Moment hierarchy for the spin-1/2 anisotropic XY model on the square-hexagon-dodecagon lattice with centred dodecagons, J = (1, 1, 1, 1), η = −0.5

Spins 1/2 with Pauli matrices X, Y, Z sit on the infinite square-hexagon-dodecagon lattice with centred dodecagons. Its 2D cell has 13 sites (A, B1 to B12), and B9(1,−1) is B9 shifted by (1,−1) cells. Each cell's 30 bonds form four symmetry classes:
class 1, J₁ = 1: B1–B3, B2–B9(1,−1), B4–B5, B6–B8(1,−1), B7–B12(0,−1), B10–B11(0,−1) (making dimers)
class 2, J₂ = 1: B1–B5, B2–B6, B3–B4, B7–B10, B8–B9, B11–B12 (making dimers)
class 3, J₃ = 1: B1–B2, B3–B7(1,0), B4–B8(1,0), B5–B11, B6–B10, B9–B12 (making dimers)
class 4, J₄ = 1: A–B1, A–B2, A–B3(−1,0), A–B4(−1,0), A–B5, A–B6, A–B7, A–B8, A–B9, A–B10, A–B11, A–B12 (spokes, making twelve-arm stars)
H = Σ J (XᵢXⱼ + η YᵢYⱼ) counts each bond once, with η = −0.5. Bound the ground-state energy per site, e.

Bounds and proved ranges are rounded outwards (lower ends down, upper ends up). Gaps and percentages come from the printed numbers.

Let x₁, x₂, x₃, x₄ be the means of ⟨XX⟩ over each class and y₁, y₂, y₃, y₄ those of ⟨YY⟩ over each class. Then e = (6/13)x₁ + (6/13)x₂ + (6/13)x₃ + (12/13)x₄ − (3/13)y₁ − (3/13)y₂ − (3/13)y₃ − (6/13)y₄. One bond splits into blocks with ZZ = −1 and 1, with levels −0.5, 0.5, −1.5, 1.5. Term by term, e ≥ −(30/13) × 1.5 > −3.4616.

Any state bounds e from above. These repeat a unit along the given cell vectors, perhaps with commuting or disjoint gates on top, so that interval arithmetic can evaluate them on the infinite lattice.
optimized unit | repeated by | e ≤
13 unentangled spins | (1,0) (0,1) | −1.4615
13 spins with 30 commuting gates exp(−iθSᶻSᶻ), one a bond, in local axes | (1,0) (0,1) | −1.5241
two 13-site clusters | (1,0) (1,−2) | −1.5081
one 13-site cluster joined by three 4-site gates | (1,0) (0,1) | −1.5306

The matrix ⟨P†Q⟩ over any list of operators is positive semidefinite in every state. A ground state averaged over symmetries keeps its energy, so entries can be equated under translations and 12 point operations, and many vanish or coincide by spin symmetries and time reversal. Optimizing over the remaining entries, or moments, is a semidefinite program, whose dual certificate is verified in interval arithmetic. Lists are centred on A and B1, with 1 included, and reach is the sum of an operator's sites' distances from the centre, in bonds. For example, with A, B1, B2, B5 as sites 0 to 3, the matrix's real part includes
P \ Q | X₀ | X₁ | X₂ | iZ₀Y₂ | iZ₀Y₃
X₀ | 1 | x₄ | x₄ | y₄ | y₄
X₁ | x₄ | 1 | x₃ | 0 | 0
X₂ | x₄ | x₃ | 1 | −⟨Z₀Z₂⟩ | 0
iZ₀Y₂ | y₄ | 0 | −⟨Z₀Z₂⟩ | 1 | ⟨Y₂Y₃⟩
iZ₀Y₃ | y₄ | 0 | 0 | ⟨Y₂Y₃⟩ | 1

rung | operators added (how many at each centre) | moments | e ≥ | relative gap to −1.5306 | seconds
1 | X, Y, Z to reach 1 (39+15); H's own bond strings to reach 1 (24+8) | 42 | −1.8641 | 22% | <0.1
2 | X, Y, Z to reach 3 (129+114); H's own bond strings to reach 4 (84+64) | 822 | −1.7773 | 16% | 0.4
3 | other Pauli strings on bonds to reach 2 (168+42) | 1247 | −1.6027 | 4.7% | 2
4 | X, Y, Z to reach 7 (741+636); other Pauli strings on bonds to reach 4 (294+224) | 4233 | −1.5913 | 4.0% | 41

Starting from rung 3's −1.6027, each group of operators is either dropped or extended by one shell, and the extensions' gains were used to choose rung 4:
operators | e ≥ if dropped | next reach (how many) | moments | e ≥ if extended
X, Y, Z | −1.6848 | 4 (273+198) | 1481 | −1.5960
H's own bond strings | −1.6263 | 5 (132+112) | 2030 | −1.6027
other Pauli strings on bonds | −1.7773 | 3 (252+154) | 2263 | −1.5972
Dropping other Pauli strings on bonds costs most, 0.1746 or 242% of that rung's gap. Of the extensions that were run, that of X, Y, Z gains most, 0.0067 or 9.3% of that rung's gap.

Rung 4 raises the −3.4616 found by hand to −1.5913, with a separate certificate that isn't printed. So −1.5913 ≤ e ≤ −1.5306, which is 0.0691 to 0.1298 below the unentangled state's −1.4615. Diagonalizing 13 sites with periods (1,0) (0,1) gives an uncertified −1.5353. Minimizing and maximizing a mean under rung 3 and e ≤ −1.5306 bounds it too.
symmetry-averaged mean | rung 4, uncertified | best trial state | proved range
x₁ | −0.744 | −0.795 | −0.960 to −0.349
x₂ | −0.687 | −0.791 | −0.937 to −0.292
x₃ | −0.690 | −0.783 | not run
x₄ | −0.104 | −0.031 | not run
y₁ | 0.451 | 0.317 | not run
y₂ | 0.409 | 0.312 | not run
y₃ | 0.411 | 0.297 | not run
y₄ | 0.483 | 0.423 | 0.145 to 0.789
XX on A–B3 (2 steps) | 0.031 | not run | −0.216 to 0.282
XX on A–B2(−1,0) (3 steps) | −0.001 | not run | −0.243 to 0.234
XX on A–A(1,0) (3 steps) | 0.080 | not run | −0.480 to 0.911
XX on A–B1(0,−1) (4 steps) | 0.005 | not run | not run
XX on A–B1(0,1) (4 steps) | 0.005 | not run | not run

At other values of η, rung 3 and a state with commuting gates, its repeating unit and angles chosen afresh for each row, give these bounds, beside some of the rung's uncertified means:
η | e ≥ | e ≤ | relative gap | y₁ | y₂ | y₃ | y₄ | XX on A–B3
−1.1 | −2.6957 | −2.6607 | 1.3% | 0.94 | 0.94 | 0.93 | 0.93 | 0.02
−0.9 | −2.2731 | −2.2225 | 2.3% | 0.89 | 0.89 | 0.89 | 0.89 | 0.03
−0.7 | −1.8859 | −1.7950 | 5.1% | 0.75 | 0.75 | 0.74 | 0.76 | 0.05
−0.3 | −1.4464 | −1.4241 | 1.6% | 0.24 | 0.18 | 0.18 | 0.22 | 0.02
−0.1 | −1.3904 | −1.3883 | 0.15% | 0.07 | 0.05 | 0.05 | 0.05 | 0.002
0.3 | −1.4302 | −1.4117 | 1.3% | −0.20 | −0.12 | −0.12 | −0.11 | 0.01